Weighted clusters for the SU(4) Heisenberg model on the square-hexagon-dodecagon lattice, J = (1, 1, 1)

SU(4) spins, each with four colours, sit on the infinite square-hexagon-dodecagon lattice (4.6.12). Its 2D cell has twelve sites (A1 to A12), and A10(−1,1) is A10 shifted by (−1,1) cells. Each cell's 18 bonds form three symmetry classes:
class 1, J₁ = 1: A1–A4, A2–A3, A5–A6, A7–A9, A8–A11, A10–A12 (making dimers)
class 2, J₂ = 1: A1–A2, A3–A4, A5–A11, A6–A8, A7–A10, A9–A12 (making dimers)
class 3, J₃ = 1: A1–A5, A2–A10(−1,1), A3–A8(0,1), A4–A9, A6–A7, A11–A12(−1,0) (making dimers)
H = Σ J Pᵢⱼ counts each bond once. Pᵢⱼ swaps two sites' colours. Bound the ground-state energy per site, e.

Bounds are rounded outwards (lower ones down, upper ones up). Unless stated otherwise, gaps and percentages come from the printed numbers.

Let p₁, p₂, p₃ be the means of ⟨P⟩ over each class. Then e = 0.5 p₁ + 0.5 p₂ + 0.5 p₃. The contents of Young diagrams with at most four rows show p₁ ≥ −1 on a bond, p₂ ≥ −1 on a bond and p₃ ≥ −1 on a bond. Multiplying by 0.5, 0.5 and 0.5 and summing gives e ≥ −1.5000.

Any state bounds e from above. These repeat a unit along the given cell vectors, perhaps with commuting or disjoint gates on top, so that interval arithmetic can evaluate them on the infinite lattice.
optimized unit | repeated by | e ≤
twelve unentangled spins | (1,0) (0,1) | 10⁻⁶
three 8-site clusters | (1,0) (1,−2) | −0.9001
three 8-site clusters joined by nine 2-site gates | (1,0) (1,−2) | −0.9001

For Anderson's cluster bound, spread one cell's total couplings, 6 for p₁, 6 for p₂ and 6 for p₃, over the matching terms in a cluster, to make an operator W. Averaged over its symmetry copies, ⟨W⟩ = 12e in the ground state, so e ≥ λ/12 for its lowest eigenvalue λ. The weights can be tuned, and other terms added with weights that cancel over equivalent places, since neither changes that average. These are four of 28 clusters tried with tuned weights, each the best trade-off of bound and simplicity in its size range, except III, picked as a weaker contrast:
I, a class-2 bond with its four neighbours: A1, A2, A3, A4, A5, A10(−1,1)
II, A1 with its three neighbours and four further sites: A1, A4, A5, A2, A3, A9, A10(−1,1), A11
III, a square with its four neighbours: A1, A2, A3, A4, A5, A9, A8(0,1), A10(−1,1)
IV, a class-1 bond with its four neighbours and four further sites: A1, A4, A2, A3, A5, A9, A6, A7, A8(0,1), A10(−1,1)

The table has certified lower bounds on e, with the number of free weights in brackets. The gap is from a row's best bound to the best trial state's energy, relative to 1.2751, that state's depth below the infinite-temperature energy 0.375.
cluster | sites | bonds by class | equal weights | tuned weights | added pair terms | added three-site terms | gap | seconds
I | 6 | 2+2+2 | −1.1276 | −1.1105 (1) | none free | −1.1105 (2) | 17% | 0.3
II | 8 | 2+3+3 | −1.1073 | −1.0619 (5) | −1.0555 (13) | −1.0521 (36) | 12% | 2
III | 8 | 2+2+4 | −1.0699 | none free | none free | none free | 13% | 0.2
IV | 10 | 4+2+5 | −1.1263 | −1.0421 (4) | −1.0319 (11) | not run | 10% | 6
On IV, tuned weights close 37% of the gap from −1.1263 and added pair terms 4.5%.

Number the sites of IV from 1 to 10. Each row's terms share its weight evenly.
for | terms | equal weight | mean in a ground state of that W | tuned weight
p₁ | 1–2 | 1.5 | −0.548 | 2.8
p₁ | 3–4 | 1.5 | −0.491 | 2.4
p₁ | 5–7, 6–8 | 3 | −0.936 | 0.8
p₂ | 1–3, 2–4 | 6 | −0.960 | 6
p₃ | 1–5, 2–6 | 2.4 | −0.358 | 3.3
p₃ | 3–10, 4–9 | 2.4 | −0.579 | 2.5
p₃ | 7–8 | 1.2 | −0.948 | 0.2
Equal weights let p₃ be −0.948 on 7–8 but −0.358 on the equivalent 1–5. Tuning gives these two terms the weights 0.20 and 1.7, and both means become −0.592 in a mixture of the tuned W's lowest states. For the Young diagrams [3,3,2,2], [4,2,2,2], [3,3,3,1], [4,3,2,1], [4,4,1,1], W's lowest levels are −12.5058, −12.3222, −12.3079, −12.1014, −11.8696, and no other sector goes below the least of them. With these rounded weights, interval Cholesky factorization proves W ≥ −12.5058, so e ≥ −1.0422. The table's −1.0421 comes from a separate certificate, with the weights tuned to seven decimals.

That optimum still tells apart operators that the lattice makes equivalent. Added terms equalize the sets (a) and (b) in turn, each the best of up to four tried, using five of the seven further free weights.
set | added terms | mean just before its turn | weight
(a) | P on 1–8, 2–7 | 0.334 | 0.3
(a) | P on 5–6 | −0.244 | −0.1
(a) | P on 9–10 | −0.450 | −0.2
(b) | P on 1–6, 2–5 | 0.126 | 0.1
(b) | P on 1–7, 2–8 | 0.116 | 0
(b) | P on 3–9, 4–10 | 0.109 | −0.2
(b) | P on 5–8, 6–7 | 0.166 | 0.1
The seven earlier weights are now 2.8, 2.9, 0.3, 6, 3.1, 2.9, 0. With this rounding, W ≥ −12.3886, so e ≥ −1.0324, a gain of 0.0098. With unrounded weights, the two steps bring 97% and 3% of the gain. The table's −1.0319 comes from a separate certificate, with all eleven free weights tuned to seven decimals.

The best lower bound is the table's entry for IV with added pair terms, whose certificate isn't printed. So −1.0319 ≤ e ≤ −0.9001, which is 0.9001 to 1.0319 below the unentangled state's 0.
uncertified mean | optimum of cluster IV | best trial state | difference × coefficient in e
p₁ | −0.7647 | −0.9740 | −0.1047
p₂ | −0.8268 | −0.9740 | −0.0736
p₃ | −0.4723 | 0.1476 | 0.3100
The last column adds up to 0.1317, which differs from cluster IV's gap of 0.1318 owing to rounding.

Retuning cluster II, without added terms, at other values of J₃ gives these bounds, beside its uncertified means:
J₃ | e ≥ | p₁ | p₂ | p₃
0.25 | −0.9779 | −0.99 | −0.99 | 0.10
0.5 | −0.9767 | −0.96 | −0.95 | −0.09
0.75 | −1.0023 | −0.90 | −0.86 | −0.33
1.25 | −1.1536 | −0.75 | −0.53 | −0.82
1.5 | −1.2622 | −0.73 | −0.43 | −0.90
2 | −1.4965 | −0.73 | −0.35 | −0.96
Used as a trial state at another J₃, the original ground state has energy e + (0.5 p₃)(J₃ − 1), which can't be below that row's bound. Since e ≤ −0.9001, J₃ = 0.25 gives p₃ ≤ (−0.9779 + 0.9001)/(−0.375) ≤ 0.208.